Electrons at fillings 1/6, 1/3 and 3/7 of the n = 2 Landau level, with softened Coulomb repulsion

Spin-polarized electrons on the infinite plane are confined to the n = 2 Landau level, with ν particles per flux quantum. Lengths are in magnetic lengths ℓ, and energies in e²/ℓ. The Coulomb law is softened over a length 0.6. The pair potential is v(r) = 1/√(r² + 0.36), with transform v̂(k) = 2π exp(−0.6k)/k. The level's form factor is F = 1 − x + (1/8)x², with x = k². We bound ε, the least interaction energy per particle less the uniform mean field, in this projected model.

Bounds are rounded outwards: lower ones and their terms down, and upper ones (the trial states' energies) up. Gaps and percentages come from the printed numbers.

The guiding centres Rⱼ have a structure factor s = ⟨|Σⱼ exp(ik·Rⱼ)|²⟩/N ≥ 0, averaged over angles and without the mean density's peak. Write x = k² and [f] = ∫s f exp(−x/2) dx. A particle has on average aₘ = 2ν − 2(−1)ᵐ + [Lₘ] ≥ 0 partners of relative angular momentum m, with Laguerre's Lₘ(x). The statistics make aₘ = 0 for even m. With U = (1 − x + (1/8)x²)² v̂/(4π), ε = ε₀ + [U]/2, where ε₀ = −½∫U exp(−x/2) dx = −0.2454665, rounded down. Since s ≥ 0, any W ≤ U has [W] ≤ [U]. A certificate is a W whose moment the constraints bound from below. Interval arithmetic proves each inequality for all x > 0.

Those are the pair constraints. For three-fermion operators O, ⟨O†O + OO†⟩ ≥ 0 gives matrix conditions on the same unknowns. T2 is for a pair with odd m and a hole with angular momentum j about it, up to some m + j. Its diagonal is aₘ/4 + [ψ] ≥ 1, where ψ = 2(i!/(i + l)!) xˡ Lᵢ⁽ˡ⁾(x)² exp(−x/2), i = min(m, j) and l = |m − j|. T1 is for three particles, up to some total angular momentum, and starts with 3a₁ + a₃ ≥ 16 − 16/(3ν).

ν = 1/6. Use T2 for m = 3 and j = 5, with ψ = (1/10)x²(10 − 10x + (5/2)x² − (1/6)x³)² exp(−x/2).
W = 0.03975L₀ + 0.00714L₁ + 0.01718L₂ + 0.0177125L₃ + 0.02067L₄ + 0.01222L₅ + 0.00518L₆ + 0.00151L₇ + 0.00249ψ = 0.1213625 − 0.2800675x + 0.4259475x²/2 − 0.3790425x³/6 + 0.21232x⁴/24 − 0.07501x⁵/120 + 0.01575x⁶/720 − 0.00151x⁷/5040 + 0.00249ψ ≤ U

x | 0.5 | 1.2 | 2 | 4.3 | 7.3 | 10 | 15
U | 0.1306 | 0.0001 | 0.0378 | 0.0679 | 0.0048 | 0.2905 | 2.522
W | 0.0287 | −9×10⁻⁶ | 0.0313 | 0.0679 | 0.0046 | 0.2891 | 2.405

So [W] = 0.090885 − 0.242725ν + 0.00714a₁ + 0.01709a₃ + 0.01222a₅ + 0.00151a₇ + 0.00249(a₃/4 + [ψ] − 1), and ε ≥ −0.24547 + 0.02521 = −0.22026.

ν = 1/3. Use T2 for m = 1 and j = 1, with ψ = 2(1 − x)² exp(−x/2). The optimum with pair constraints alone violates it, with a₁/4 + [ψ] = 0.902.
W = 0.0074L₀ + 0.008425L₁ + 0.0026L₂ + 0.0085L₄ + 0.0044L₅ + 0.0014L₆ + 0.0003L₇ + 0.0337ψ = 0.033025 − 0.080125x + 0.1249x²/2 − 0.1165x³/6 + 0.062x⁴/24 − 0.0191x⁵/120 + 0.0035x⁶/720 − 0.0003x⁷/5040 + 0.0337ψ ≤ U

x | 0.5 | 1.3 | 2 | 4 | 5.5 | 7 | 12.4
U | 0.1306 | 0.0017 | 0.0378 | 0.0753 | 0.0270 | 0.0006 | 1.050
W | 0.0194 | 0.0017 | 0.0286 | 0.0684 | 0.0266 | −0.0041 | 1.041

So [W] = 0.04725 − 0.06605ν + 0.0044a₅ + 0.0003a₇ + 0.0337(a₁/4 + [ψ] − 1), and ε ≥ −0.24547 + 0.01261 = −0.23286.

ν = 3/7. Use T2 for m = 1 and j = 1, with ψ = 2(1 − x)² exp(−x/2). The optimum with pair constraints alone violates it, with a₁/4 + [ψ] = 0.753.
W = 0.0062L₀ + 0.006825L₁ + 0.0022L₂ + 0.007L₄ + 0.0026L₅ + 0.0273ψ = 0.024825 − 0.052225x + 0.0702x²/2 − 0.054x³/6 + 0.02x⁴/24 − 0.0026x⁵/120 + 0.0273ψ ≤ U

x | 0.5 | 1.2 | 2 | 4 | 5.7 | 10 | 14.8
U | 0.1306 | 0.0001 | 0.0378 | 0.0753 | 0.0204 | 0.2905 | 2.383
W | 0.0170 | 0.00002 | 0.0215 | 0.0592 | 0.0199 | 0.2090 | 2.367

So [W] = 0.03925 − 0.04965ν + 0.0026a₅ + 0.0273(a₁/4 + [ψ] − 1), and ε ≥ −0.24547 + 0.00898 = −0.23649.

Upper bounds come from Hartree–Fock states. Uniform occupation gives νε₀, and each density wave adds its direct energy less its exchange.

State | ν = 1/6 | ν = 1/3 | ν = 3/7
uniform occupation | −0.0409 | −0.0818 | −0.1051
stripes | −0.1795 (period 6.4) | −0.2057 (period 6.2) | −0.2140 (period 6.2)
triangular Wigner crystal | −0.2048 | −0.1999 | −0.2041
triangular crystal of 2-particle bubbles | −0.1807 | −0.2144 | −0.2137
triangular crystal of 3-particle bubbles | −0.1281 | −0.2089 | −0.2175
triangular crystal of 4-particle bubbles | – | −0.1896 | −0.2112

Optimized lower bounds follow, first from the pair constraints up to a given m, and last with one group of them left out.

Constraints | ν = 1/6 | ν = 1/3 | ν = 3/7 | Time
s ≥ 0 alone | −0.2455 | −0.2455 | −0.2455 | –
m ≤ 1 | −0.2455 | −0.2455 | −0.2455 | 0.1 s
m ≤ 3 | −0.2455 | −0.2455 | −0.2455 | 0.09 s
m ≤ 5 | −0.2269 | −0.2359 | −0.2388 | 0.05 s
m ≤ 7 | −0.2207 | −0.2344 | −0.2388 | 0.1 s
m ≤ 11 | −0.2197 | −0.2341 | −0.2387 | 0.1 s
m ≤ 15 | −0.2196 | −0.2340 | −0.2387 | 0.1 s
m ≤ 19 | −0.2194 | −0.2339 | −0.2387 | 0.1 s
pairs and T1 to 15 | −0.2194 | −0.2339 | −0.2343 | 0.3 s
pairs and T2 to 4 | −0.2194 | −0.2324 | −0.2354 | 0.2 s
pairs and T2 to 10 | −0.2193 | −0.2304 | −0.2330 | 0.4 s
pairs and T1 to 15 and T2 to 16 | −0.2189 | −0.2291 | −0.2315 | 1.8 s
m ≤ 19 without the statistics' zeros | −0.2195 | −0.2343 | −0.2387 | –
m ≤ 19 without aₘ ≥ 0 | −0.2363 | −0.2381 | −0.2392 | –

With gaps relative to the best trial state's gain over uniform occupation:
At ν = 1/6, −0.2189 ≤ ε ≤ −0.2048 (8.6%); T1 and T2 close 3.4% of the gap that pairs leave.
At ν = 1/3, −0.2291 ≤ ε ≤ −0.2144 (11%); T1 and T2 close 25% of the gap that pairs leave.
At ν = 3/7, −0.2315 ≤ ε ≤ −0.2175 (12%); T1 and T2 close 34% of the gap that pairs leave.

The first amplitudes at the relaxations' optima are uncertified, and 0 means under 0.0005.

m | 1 | 3 | 5 | 7
pseudopotential Vₘ | 0.341 | 0.293 | 0.244 | 0.201
ν = 1/6: aₘ with pair constraints | 0 | 0 | 0 | 0
with T1 and T2 | 0 | 0 | 0 | 0
in the best trial state | 0.003 | 0.05 | 0.29 | 0.81
ν = 1/3: aₘ with pair constraints | 1.29 | 0 | 0 | 1.37
with T1 and T2 | 1.19 | 0.16 | 0.33 | 2.21
in the best trial state | 1.04 | 0.38 | 1.08 | 1.63
ν = 3/7: aₘ with pair constraints | 1.91 | 0.14 | 0 | 4.99
with T1 and T2 | 1.59 | 0.71 | 0.85 | 2.47
in the best trial state | 1.57 | 1.04 | 1.22 | 1.71